The Hartree–Fock weight in methylenephosphorane, from energy moments

Methylenephosphorane, CH₅P, has the SMILES C=[PH3], whose order numbers its heavy atoms. The conformer taken has these (x, y, z) in Å and their images under x → −x: C1 (0, −0.16, 1.06), P2 (0, 0.02, −0.59), H on C1 (−0.92, 0.04, 1.60), H on P2 (0, 1.23, −1.38), H on P2 (−1.14, −0.59, −1.15). Ĥ is the Coulomb Hamiltonian of 14 electrons (12 more are frozen) in 10 orbitals: 6a′² 7a′² 2a″² 8a′² 9a′² 3a″² 10a′² of Hartree–Fock (RHF) in cc-pVDZ, and the lowest 3 of the 6 virtual combinations closest to the STO-3G space. Its rounded integrals define a finite-basis problem, not the continuum one. Energies are in mEh, with totals counted from E(RHF) = −381.417 Eh. The Fock levels are 6a′ −974 (44% on P2), 7a′ −798 (43% on H), 2a″ −601 (50% on H), 8a′ −561 (48% on H), 9a′ −520, 3a″ −508 (57% on H), 10a′ −281 (80% on C1), 11a′ 386 (46% on P2), 4a″ 410 (52% on P2) and 12a′ 424. Percentages are uncertified weights of orbitals on atoms (all H together) and, below, of vectors in excitations i → a of the RHF determinant (only the largest are listed).

ψ is the lowest of 2528 ¹A′ states (in Cs), with energy E₀. Bound w = |⟨Φ|ψ⟩|², for the RHF determinant Φ, from its Lanczos coefficients a_k (diagonal) and b_k, which encode its energy moments, and a sharp floor under the second level. Bounds are rounded outwards. Widths are taken from the printed bounds; other table entries, intermediate steps and diagnostics use unrounded values.

As exceptions, (V/D)², the share of the variance and the share of the slack come from the printed numbers.

The second ¹A′ level (82% 10a′ → 11a′), rounded down, is β = 368. A verified Cholesky factorization of Ĥ − β plus a rank-one term proves that only ψ lies below it (this step needs the whole matrix, and is not timed below). So w is Φ's whole weight below 368. These are the heaviest excitations in ψ, each with the norm V and mean energy D of its part of ĤΦ, and the first-order weight (V/D)² (all uncertified):
excitation | coupling V | energy D | (V/D)² | weight in ψ
10a′² → 11a′² | 58 | 990 | 0.0034 | 0.0038
8a′² → 11a′² | 69 | 1270 | 0.0030 | 0.0024
2a″ 9a′ → 4a″ 12a′ | 53 | 1487 | 0.0013 | 0.0020
2a″² → 4a″² | 62 | 1453 | 0.0018 | 0.0018
7a′ 2a″ → 4a″ 12a′ | 54 | 1792 | 0.00091 | 0.0013

Their V² make up 30% of the variance, b₁² = 241.02². With a₁ = 0, Cantelli's inequality gives w ≥ 368²/(368² + 241.02²) ≈ 0.699. Next, a₂ = 1450.42, so the Ritz values are 725.21 ∓ √(725.21² + 241.02²) = −39.00 and 1489.42. As E₀ is below the first, averaging (Ĥ − 1489.42)² in Φ gives w ≤ (241.02² + 1489.42²)/1528.42² ≈ 0.975 (Gauss). For the other side, the pivots of the Lanczos matrix minus β start from d₁ = −368, with d₂ = 1450.42 − 368 + 241.02²/368 = 1240.3. Closing the chain with a* = β + b₂²/d₂ = 368 + 470.75²/1240.3 = 546.7 makes β an eigenvalue, with the levels −51.4, 368 and 1680.5 (Gauss–Radau) and the lowest eigenvector (1, −0.2131, 0.1677). No spectrum with these moments has less weight below β (Chebyshev–Markov–Stieltjes), so w ≥ 1/(1 + 0.2131² + 0.1677²) ≈ 0.931.

Repeating this for 9 steps (46 ms to find a_k and b_k), the lowest levels also enclose E₀ (Lehmann, Ritz). The last column uses the uncertified w = 0.96765:
k | a_k | b_k | d_k | a* | E₀ ≥ | E₀ ≤ | w ≥ | w ≤ | width/(1 − w)
1 | 0 | 241 | −368 | 210 | −157.9 | 0 | 0.699 | 1 | 9.3
2 | 1450 | 471 | 1240 | 547 | −51.4 | −39.0 | 0.931 | 0.975 | 1.4
3 | 2193 | 853 | 1646 | 810 | −43.6 | −41.7 | 0.9613 | 0.9697 | 0.26
4 | 2548 | 1189 | 1738 | 1181 | −42.57 | −42.12 | 0.9661 | 0.9686 | 0.077
5 | 2982 | 1567 | 1801 | 1730 | −42.39 | −42.23 | 0.96713 | 0.96810 | 0.030
6 | 3732 | 1961 | 2002 | 2289 | −42.334 | −42.271 | 0.96744 | 0.96790 | 0.014
7 | 4545 | 2255 | 2256 | 2623 | −42.317 | −42.289 | 0.96756 | 0.96779 | 0.0071
8 | 4635 | 2151 | 2012 | 2667 | −42.311 | −42.299 | 0.96761 | 0.96772 | 0.0034
9 | 4696 | 2115 | 2029 | 2573 | −42.3084 | −42.3035 | 0.967634 | 0.967685 | 0.0016

At k = 3, 76% of the slack is in the lower bound, whose spectrum puts 0.013 at 368. The true second level has 0.00055, and the heaviest excited levels have 0.0016 at 1169 (7.3% 9a′² → 4a″²), 0.0024 at 1194 (10% 9a′ 3a″ → 4a″ 12a′) and 0.0027 at 1207 (8.5% 8a′ 9a′ → 4a″²), uncertified. Lowering β to 163 or 40 would leave w ≥ 0.943 or 0.848. Knowing E₀ = −42.31 would give Eckart's w ≥ 368/410.31 ≈ 0.896, and Gordon's w ≤ 1/(1 + (42.31/241.02)²) ≈ 0.971, and then [0.9625, 0.9683] at k = 2, [0.96690, 0.96787] at k = 3 and [0.96748, 0.96774] at k = 4.

Varying C1–P2 (moving its two sides rigidly), with new orbitals each time:
C1–P2 | b₁ | a₂ | b₂ | β | w ≥ (Cantelli) | w at k = 2 | w later | heaviest excitation
1.40 Å | 237 | 1497 | 481 | 450 | 0.782 | [0.946, 0.977] | [0.9697, 0.9713] at k = 4 | 0.18% 8a′ 10a′ → 11a′²
1.66 Å | 241 | 1450 | 471 | 368 | 0.699 | [0.931, 0.975] | [0.9661, 0.9686] at k = 4 | 0.38% 10a′² → 11a′²
1.90 Å | 242 | 1434 | 472 | 255 | 0.526 | [0.898, 0.974] | [0.9631, 0.9658] at k = 5 | 0.38% 10a′² → 11a′²
2.20 Å | 230 | 1364 | 474 | 116 | 0.203 | [0.761, 0.974] | [0.9535, 0.9561] at k = 8 | 0.64% 10a′² → 11a′²
2.70 Å | 205 | 1367 | 440 | 44 | 0.044 | [0.545, 0.979] | [0.9556, 0.9595] at k = 9 | 1.2% 10a′² → 11a′²

So w falls at each step up to 2.20 Å.